Replacing the long-range repulsion in a C₈H₈ hydrocarbon with one square by a short-range lower bound

The molecule is C₈H₈, with the SMILES C=CC=CC1=CC=C1. Its eight carbons, numbered in that order, have one π orbital each, and the eight bonds are 1–2–…–8 and 5–8. The Hamiltonian is H = −Σ tᵢⱼhᵢⱼ + U Σ nᵢ↑nᵢ↓ + Σ Vᵢⱼ(nᵢ − 1)(nⱼ − 1), where hᵢⱼ = Σσ (c†ᵢσ cⱼσ + h.c.) hops along a bond. The hopping tᵢⱼ is 2.6 eV on 1–2 and 3–4, 2.2 eV on 2–3 and 4–5, and 2.4 eV on the other bonds, with U = 11.13 eV. The geometry is idealized as flat, with bonds of 1.4 Å, regular rings, radial bonds from the rings and 120° angles in the chains; 1–2–3–4, 2–3–4–5 and 3–4–5–8 are trans. The last sum has each pair of atoms once. At r Å apart, Vᵢⱼ is the Mataga–Nishimoto form U/(1 + Ur/14.4) rounded to 0.01 eV, which at the shortest distances gives 5.35 eV at 1.40 Å, 4.40 eV at 1.98 Å and 3.87 eV at 2.425 Å.

E₀ is the lowest energy of this finite Pariser–Parr–Pople model with eight π electrons. How much of the repulsion can a short-range model keep, while staying below it as an operator?

Bounds are rounded outwards (lower ones down, upper ones up), and the uniform repulsion W is rounded down. Errors come from the printed numbers.

Up to one-body terms the repulsion is ½Σᵢⱼ Vᵢⱼnᵢnⱼ, with Vᵢᵢ = U. Its rows are:
atom 1: 11.13, 5.35, 3.87, 2.88, 2.34, 2.16, 1.82, 1.92
atom 2: 5.35, 11.13, 5.35, 3.87, 2.88, 2.49, 2.09, 2.29
atom 3: 3.87, 5.35, 11.13, 5.35, 3.87, 3.28, 2.59, 2.83
atom 4: 2.88, 3.87, 5.35, 11.13, 5.35, 3.71, 3.08, 3.71
atom 5: 2.34, 2.88, 3.87, 5.35, 11.13, 5.35, 4.40, 5.35
atom 6: 2.16, 2.49, 3.28, 3.71, 5.35, 11.13, 5.35, 4.40
atom 7: 1.82, 2.09, 2.59, 3.08, 4.40, 5.35, 11.13, 5.35
atom 8: 1.92, 2.29, 2.83, 3.71, 5.35, 4.40, 5.35, 11.13

Put xᵢ = nᵢ − 1, so that Σxᵢ = 0; all eigenvalues below are on such neutral vectors. If V − W is positive semidefinite on them, dropping ½x·(V − W)x can only lower the energy. This is Onsager's argument, and it leaves the repulsion W and a one-body potential. The simpler model's ground state, tried in the full H, also gives an upper bound. A uniform on-site W can be as large as V's least eigenvalue, 4.657 eV, whose charge pattern is (0.04, −0.07, 0.22, −0.36, 0.62, −0.41, 0.34, −0.37). With W = 4.65 eV, the dropped term's mean in H's numerical ground state is spread over V's eigenvectors as follows.

eigenvalue v | ⟨x²⟩ along it | ½(v − 4.65)⟨x²⟩
4.657 | 0.4260 | 0.001
5.085 | 0.4731 | 0.103
5.521 | 0.3875 | 0.169
6.397 | 0.3131 | 0.273
6.775 | 0.2362 | 0.251
8.931 | 0.1397 | 0.299
14.723 | 0.0401 | 0.202

A small semidefinite program then chooses, for each of three ranges, a W that is positive semidefinite on neutral vectors and makes that mean nearly least, and V − W ⪰ 0 is checked exactly after rounding. The table has each entry where some W isn't 0.

atom or pair | V | W on-site | W up to one bond | W up to two bonds
1 | 11.13 | 7.55 | 7.46 | 9.37
2 | 11.13 | 3.57 | 5.80 | 8.56
3 | 11.13 | 5.40 | 5.88 | 7.54
4 | 11.13 | 4.83 | 6.58 | 6.61
5 | 11.13 | 4.07 | 5.26 | 7.62
6 | 11.13 | 4.20 | 6.72 | 7.94
7 | 11.13 | 5.39 | 7.66 | 9.12
8 | 11.13 | 4.75 | 6.17 | 8.87
1–2 | 5.35 | 0 | 1.01 | 3.29
2–3 | 5.35 | 0 | 0.45 | 2.47
3–4 | 5.35 | 0 | 0.85 | 1.31
4–5 | 5.35 | 0 | 0.75 | 1.35
5–6 | 5.35 | 0 | 0.36 | 2.15
5–8 | 5.35 | 0 | 0.18 | 2.57
6–7 | 5.35 | 0 | 1.50 | 2.88
7–8 | 5.35 | 0 | 1.28 | 3.26
1–3 | 3.87 | 0 | 0 | 1.50
2–4 | 3.87 | 0 | 0 | 0.49
3–5 | 3.87 | 0 | 0 | 0.34
4–6 | 3.71 | 0 | 0 | −0.03
4–8 | 3.71 | 0 | 0 | 0.40
5–7 | 4.40 | 0 | 0 | 1.87
6–8 | 4.40 | 0 | 0 | 1.78

Each interacting model's energy is certified by Cholesky factorization in every spin sector, in about 6.4 s. The best determinant found, which breaks spin symmetry with |n↑ − n↓| up to 0.71, gives −12.377 eV, which is 1.485 eV above the last row's upper bound. Errors are measured from that bound, as shares of this correlation energy.

W | largest eigenvalue of V − W | dropped term's mean in H's state | Σ⟨nᵢ↑nᵢ↓⟩ in the simpler model | E₀ ≥ | E₀ ≤ | lower bound's error
none (Hartree) | 14.72 | 5.985 | degenerate | −22.239 | – | 564%
uniform on-site | 10.07 | 1.298 | 1.18 | −15.324 | −13.661 | 98%
on-site | 9.75 | 0.989 | 1.14 | −14.989 | −13.689 | 76%
up to one bond | 6.91 | 0.332 | 1.05 | −14.220 | −13.833 | 24%
up to two bonds | 0.62 | 0.093 | 1.02 | −13.957 | −13.861 | 6.4%
all of V | 0.00 | 0.000 | 1.01 | −13.863 | −13.862 | –

Cutting V off in the fluctuations x, while keeping the one-body potential, isn't safe. Taking U alone or U and the bonds' Vᵢⱼ as W leaves least eigenvalues of −6.47 and −7.05 eV in V − W, and gives energies of about −9.788 and −13.777 eV, both above E₀.